Building a superpotential for a harmonic trap with a soft Coulomb centre, one function at a time

In the continuum in three dimensions, H = −½∇² + V(r) (ħ = 1, unit mass), with V(r) = r²/2 + 2/√(1 + r²). Bound the lowest level E with ℓ = 3 and with ℓ = 6 by factorizing H. Errors are relative to the kinetic energy.

Bounds are rounded outwards (lower ones down, upper ones up). Errors come from the printed numbers, unless stated otherwise.

For ℓ = 3 and any φ(r), let A = d/dr − 4/r + φ. On reduced radial functions H = ½A†A + L, where L = V + ½(φ′ + 8φ/r − φ²), so E ≥ inf L (Barta), as A†A ≥ 0. If the solution of Au = 0 has a finite norm and energy, it gives the upper bound ⟨L⟩. Maximizing inf L is a convex problem. Of 33 candidate terms, each step adds the one that does best and can be rounded and proved in interval arithmetic, with near ties going to the shorter formula. A few of the others, picked by rank, are compared with it, using unrounded and uncertified optima. The tables give each step's bounds, L at a few radii, and the time to round and prove the lower bound. Errors are measured from the middle of the node count's interval.

1. Alone, r leaves an error of 2.3%. Using r/√(25 + r²) instead would make it 2.6 times as large, and using r/(25 + r²) instead would make it 4.1 times as large. With φ = 0.93r, L = 4.185 + 0.06755r² + 2/√(1 + r²) ≥ 5.339, tightest at r ≈ 2.2. Here u = r⁴ exp(−0.465r²).
2. Adding r e^(−0.25r²) removes 92% of the error. That gain would be 93% as large with r/(4 + r²), under 1% with e^(−r) and under 1% with a constant. With φ = 0.961r − 0.124r e^(−0.25r²), L = 4.3245 + 0.0382395r² + 2/√(1 + r²) − 0.558e^(−0.25r²) + 0.150164r²e^(−0.25r²) − 0.007688r²e^(−0.5r²) ≥ 5.3829, tightest at r ≈ 1.8 and 2.8. Here u = r⁴ exp(−0.4805r² − 0.248e^(−0.25r²)).
3. Adding r e^(−r²) removes 73% of the error. That gain would be 94% as large with r/(1 + r²), under 1% with e^(−r) and under 1% with a constant. With φ = 0.9592r − 0.1211r e^(−0.25r²) − 0.07r e^(−r²), L = 4.3164 + 0.03996768r² + 2/√(1 + r²) − 0.54495e^(−0.25r²) + 0.14643412r²e^(−0.25r²) − 0.007332605r²e^(−0.5r²) − 0.315e^(−r²) + 0.137144r²e^(−r²) − 0.008477r²e^(−1.25r²) − 0.00245r²e^(−2r²) ≥ 5.3856, tightest at r ≈ 1.7 and 2.5.
4. Adding r/√(1 + r²) removes 74% of the error. That gain would be 97% as large with r/(4 + r²). With φ = r − 0.058r e^(−0.25r²) − 0.0412r e^(−r²) − 0.14358r/√(1 + r²), φ′ = 1 + 0.029(r² − 2)e^(−0.25r²) + 0.0412(2r² − 1)e^(−r²) − 0.14358/(1 + r²)^(3/2) and L ≥ 5.38635, tightest at r ≈ 1.8 and 2.8.
5. Adding r/√(25 + r²) removes 45% of the error. That gain would be 76% as large with √r. With φ = 0.991r − 0.021r e^(−0.25r²) − 0.015r e^(−r²) − 0.2466r/√(1 + r²) + 0.2209r/√(25 + r²), φ′ = 0.991 + 0.0105(r² − 2)e^(−0.25r²) + 0.015(2r² − 1)e^(−r²) − 0.2466/(1 + r²)^(3/2) + 5.5225/(25 + r²)^(3/2) and L ≥ 5.38647, tightest at r ≈ 1.8 and 2.8.

A validated node count gives 5.38661542 < E < 5.38661543, with a kinetic energy near 2.09.
step | lower | error | upper | error | L(1) | L(1.6) | L(2.1) | L(2.7) | L(4) | time
1 | 5.339 | 2.3% | 5.3877 | 0.052% | 5.667 | 5.418 | 5.343 | 5.372 | 5.751 | 10 ms
2 | 5.3829 | 0.18% | 5.386640 | 0.0012% | 5.4547 | 5.3854 | 5.3839 | 5.3832 | 5.4551 | 40 ms
3 | 5.3856 | 0.049% | 5.3866226 | 0.00034% | 5.3876 | 5.3857 | 5.3858 | 5.3859 | 5.4738 | 0.1 s
4 | 5.38635 | 0.013% | 5.38661571 | 0.000014% | 5.38646 | 5.38650 | 5.38649 | 5.38640 | 5.4081 | 0.1 s
5 | 5.38647 | 0.0070% | 5.386615493 | 3.3×10⁻⁶% | 5.38674 | 5.38653 | 5.38656 | 5.38650 | 5.3974 | 0.2 s

Refitting without one term multiplies the final unrounded error by 75 (r), 1.4 (r e^(−0.25r²)), 1.3 (r e^(−r²)), 3.6 (r/√(1 + r²)) and 1.8 (r/√(25 + r²)). At step 4 the dual optimum (uncertified), the lowest-energy distribution that these terms can't rule out, puts probabilities 0.04, 0.61 and 0.35 at r ≈ 0.991, 1.86 and 2.78. Its ⟨r⟩ ≈ 2.15 and ⟨V⟩ ≈ 3.30 compare with the true 2.15 and 3.30.

For ℓ = 6, L = V + ½(φ′ + 14φ/r − φ²).

1. Alone, r leaves an error of 0.77%. Using r/√(100 + r²) instead would make it 2.3 times as large, and using r/(100 + r²) instead would make it 3.6 times as large. With φ = 0.96r, L = 7.2 + 0.0392r² + 2/√(1 + r²) ≥ 8.179, tightest at r ≈ 2.8. Here u = r⁷ exp(−0.48r²).
2. Adding r/(4 + r²) removes 95% of the error. That gain would be 95% as large with r e^(−0.25r²). With φ = 0.9985r − 0.46r/(4 + r²), L = 7.48875 + 0.001498875r² + 2/√(1 + r²) − 3.45/(4 + r²) + 0.45931r²/(4 + r²) + 0.3542r²/(4 + r²)² ≥ 8.2054, tightest at r ≈ 2.5. Here u = r⁷ (4 + r²)^(0.23) exp(−0.49925r²).
3. Adding r/√(4 + r²) removes 70% of the error. That gain would be 96% as large with r/(25 + r²). With φ = 0.982r − 0.69r/(4 + r²) + 0.12314r/√(4 + r²), L = 7.365 + 0.017838r² + 2/√(1 + r²) + 0.92355/√(4 + r²) − 0.12092348r²/√(4 + r²) − 5.175/(4 + r²) + 0.6699982702r²/(4 + r²) + 0.0233966r²/(4 + r²)^(3/2) + 0.45195r²/(4 + r²)² ≥ 8.20643, tightest at r ≈ 2.2 and 3.3.

A validated node count gives 8.20686957 < E < 8.20686958, with a kinetic energy near 3.60.
step | lower | error | upper | error | L(2) | L(2.2) | L(2.7) | L(3.3) | L(4) | time
1 | 8.179 | 0.77% | 8.20723 | 0.010% | 8.251 | 8.217 | 8.180 | 8.207 | 8.312 | 10 ms
2 | 8.2054 | 0.041% | 8.2068723 | 0.000076% | 8.2097 | 8.2068 | 8.2056 | 8.2067 | 8.2069 | 50 ms
3 | 8.20643 | 0.012% | 8.20686993 | 9.9×10⁻⁶% | 8.20680 | 8.20644 | 8.20677 | 8.20644 | 8.20887 | 80 ms

At step 3 the dual optimum (uncertified), the lowest-energy distribution that these terms can't rule out, puts probabilities 0.506 and 0.494 at r ≈ 2.26 and 3.25. Its ⟨r⟩ ≈ 2.75 and ⟨V⟩ ≈ 4.60 compare with the true 2.75 and 4.61.

These factorizations alone put the excitation energy between 2.81981 and 2.82040.